Spin conditions in density-matrix bounds: GaN, (6e, 7o)

The bond length is set to 1.85 Å. H is the Coulomb Hamiltonian of 6 electrons in the 7 natural orbitals of a CASSCF/cc-pVDZ solution, averaged equally over ³B₂ and ¹B₁, with 16 inner orbitals (9 a₁, 1 a₂, 3 b₁, 3 b₂) kept full. This finite model is defined by its integrals in double precision, and its lower bounds say nothing about the continuum.

Orbitals (C2v labels; main atomic weights):
1 (a₁): σ; Ga 4s 60%, N 2p 35%
2 (b₁): π; N 2p 81%, Ga 4p 18%
3 (b₂): π; N 2p 79%, Ga 4p 20%
4 (a₁): mixed σ; N 2p 44%, Ga 4p 29%
5 (b₂): π*; Ga 4p 76%, N 2p 21%
6 (b₁): π*; Ga 4p 71%, N 2p 19%, non-valence 10%
7 (a₁): σ*; Ga 4p 44%, N 2p 19%, non-valence 21%

The determinant Φ with occupations |2211000⟩ and unpaired spins up lies at −1977.5299 hartree. E is H's lowest triplet eigenvalue, in millihartree (mEh) from there, and −E will be called the correlation energy. How much does each way of imposing the spin tighten the lower bound, and can the bounds order the triplet and the singlet of this H?

Energy bounds are rounded outwards (lower ones down, upper ones up). The gaps and percentages that follow come from the printed numbers.

⟨H⟩ is linear in the one- and two-electron density matrices (the moments), so its minimum under conditions that every state obeys is a lower bound, here certified in interval arithmetic. The minimizing moments are called the optimum. With annihilators a, occupations n = a†a and their total N, ⟨B†B⟩ ≥ 0 for any linear combination B of monomials aa (D), a†a† (Q) or a†a (G). For aaa (T1) or a†aa (T2), the three-electron terms cancel in ⟨B†B + BB†⟩ ≥ 0. T2′ is ⟨B†B + CC†⟩ ≥ 0, where C is of type a†aa and B adds single annihilators to it.

Full CI (150 ³B₂ functions) gives a state Ψ with the leading weights |2211000⟩ 0.884, |2011020⟩ 0.015, |1211001⟩ 0.013, |2101110⟩ 0.011, |1212000⟩ 0.010, |1202100⟩ 0.010 and occupations 1.926, 1.919, 0.969, 1.021, 0.049, 0.081, 0.034. Another triplet lies only about 1.1 mEh higher, so an optimum may resemble a mixture of states more than Ψ. Ψ proves E ≤ −102.592 and is numerically exact, so a lower bound's gap to that is its own slack. The lowest singlet (¹B₁, led by |2121000⟩ 0.872, |1112100⟩ 0.027) is at most −69.793, the lowest quintet (⁵B₁, led by |2111100⟩ 0.907, |2011110⟩ 0.027) is at most 39.4 and the lowest septet (⁷A₁, led by |1111110⟩ 0.976, |1110111⟩ 0.021) is at most 279.3.

With only ⟨X(N − 6)⟩ = 0, for X = 1 or a†a, every spin is admitted. ⟨X(S_z − 1)⟩ = 0 admits every S ≥ 1. ⟨S²⟩ = 2 on spin-averaged moments admits mixtures, such as 2/3 singlet and 1/3 quintet (2/3×0 + 1/3×6 = 2). Those trial states give 2/3×(−69.793) + 1/3×39.4 ≈ −33.4, which is above E, so this mixture does no harm. One can also fix ⟨S²⟩ together with any S_z of the triplet. In the top component, S_z = 1, which is Ψ's and has 4 ↑ and 2 ↓ electrons, ⟨S₋S₊⟩ = 2 − 1×2 = 0, so ⟨XS₊⟩ = 0 as well.

Lower bounds on E, with gaps over the correlation energy (– was not run):
imposed | moments | DQG | DQG+T1 | DQG+T1+T2′ | seconds | ⟨S²⟩ at DQG
no spin | 209 | −141.6 (38%) | −132.7 (29%) | −107.60 (4.9%) | 0.08/0.2/0.8 | 1.87
S², averaged | 209 | −141.2 (38%) | −128.3 (25%) | −106.39 (3.7%) | 0.07/0.1/0.5 | 2.00
S_z = 1 alone | 503 | −120.68 (18%) | −111.15 (8.3%) | – | 0.2/0.5 | 2.08
S², S_z = 0 | 503 | −140.5 (37%) | −126.6 (23%) | – | 0.2/0.4 | 2.00
S², S_z = 1, S₊ | 503 | −119.10 (16%) | −110.91 (8.1%) | −103.594 (0.98%) | 0.2/0.4/2.9 | 2.00

The top component closes 57% of the averaged DQG gap.

With S_z = 1 alone, the DQG optimum breaks ⟨XS₊⟩ = 0 for X = a†₃↓a₃↑.
term of XS₊ | Ψ | that optimum
a†₁↑a†₃↓a₃↑a₁↓ | 0.000 | −0.004
a†₂↑a†₃↓a₃↑a₂↓ | 0.000 | 0.019
n₃↓ − n₃↑n₃↓ | 0.003 | 0.027
a†₃↓a†₄↑a₄↓a₃↑ | 0.001 | 0.010
a†₃↓a†₅↑a₅↓a₃↑ | 0.000 | −0.007
a†₃↓a†₆↑a₆↓a₃↑ | −0.004 | −0.006
a†₃↓a†₇↑a₇↓a₃↑ | 0.000 | 0.000
sum | 0.000 | 0.039

Even in the top component, the DQG optimum violates T1, for example on orbitals 2 [π] and 6 [π*]. For B = a₆↑a₂↓a₂↑ (braces are anticommutators), {B†, B} = n₂↑n₂↓n₆↑ + (1−n₂↑)(1−n₂↓)(1−n₆↑) = 1 − n₂↑ − n₂↓ − n₆↑ + n₂↑n₂↓ + n₂↑n₆↑ + n₂↓n₆↑ has the mean 0.003 in Ψ, but −0.010 in that optimum. Alone, this inequality gives E ≥ −118.92, closing 1.1% of the gap.

There too, the DQG optimum violates T2, for example on orbitals 2, 3 [π] and 5, 6 [π*]. Take B₁ = a†₃↓a₆↑a₂↓ and B₂ = a†₅↑a₆↑a₂↑.
rounded mean of | Ψ | DQG
{B₁†, B₁} = n₂↓(1−n₃↓)n₆↑ + (1−n₂↓)n₃↓(1−n₆↑) = n₃↓ − n₂↓n₃↓ + n₂↓n₆↑ − n₃↓n₆↑ | 0.015 | 0.392
{B₂†, B₂} = n₂↑(1−n₅↑)n₆↑ + (1−n₂↑)n₅↑(1−n₆↑) | 0.008 | 0.002
{B₁†, B₂} = −[n₆↑ + (1−n₆↑)]a†₂↓a†₅↑a₃↓a₂↑ = −a†₂↓a†₅↑a₃↓a₂↑ | 0.003 | 0.062
In the last column the cross term's size exceeds the Cauchy–Schwarz limit √(0.392×0.002) = 0.028. For B = B₁ − 5B₂, ⟨B†B + BB†⟩ = 0.392 + 25×0.002 − 10×0.062 = −0.178, against 0.185 in Ψ. Alone, this 2×2 block gives E ≥ −118.98, closing 0.7% of the gap.

With averaged moments, the DQG optimum violates T1, for example on orbitals 3 [π] and 5 [π*]. For B = a₅↑a₃↓a₃↑, {B†, B} = n₃↑n₃↓n₅↑ + (1−n₃↑)(1−n₃↓)(1−n₅↑) = 1 − n₃↑ − n₃↓ − n₅↑ + n₃↑n₃↓ + n₃↑n₅↑ + n₃↓n₅↑ has the mean 0.019 in the averaged Ψ, but −0.023 in that optimum.

The singlet is bounded with averaged moments and ⟨S²⟩ = 0. With the top component's bounds and the two trial energies, that encloses its height above the triplet.
conditions | singlet ≥ | at least | at most
DQG | −108.5 | −108.5 − (−102.592) = −5.908 | −69.793 − (−119.10) = 49.307
DQG+T1 | −97.4 | −97.4 − (−102.592) = 5.192 | −69.793 − (−110.91) = 41.117
DQG+T1+T2′ | −74.62 | −74.62 − (−102.592) = 27.972 | −69.793 − (−103.594) = 33.801
DQG+T1 proves that the triplet is the lower of the two in these orbitals, and the last rung pins the splitting to a width of 5.829, or 18% of the trial energies' difference.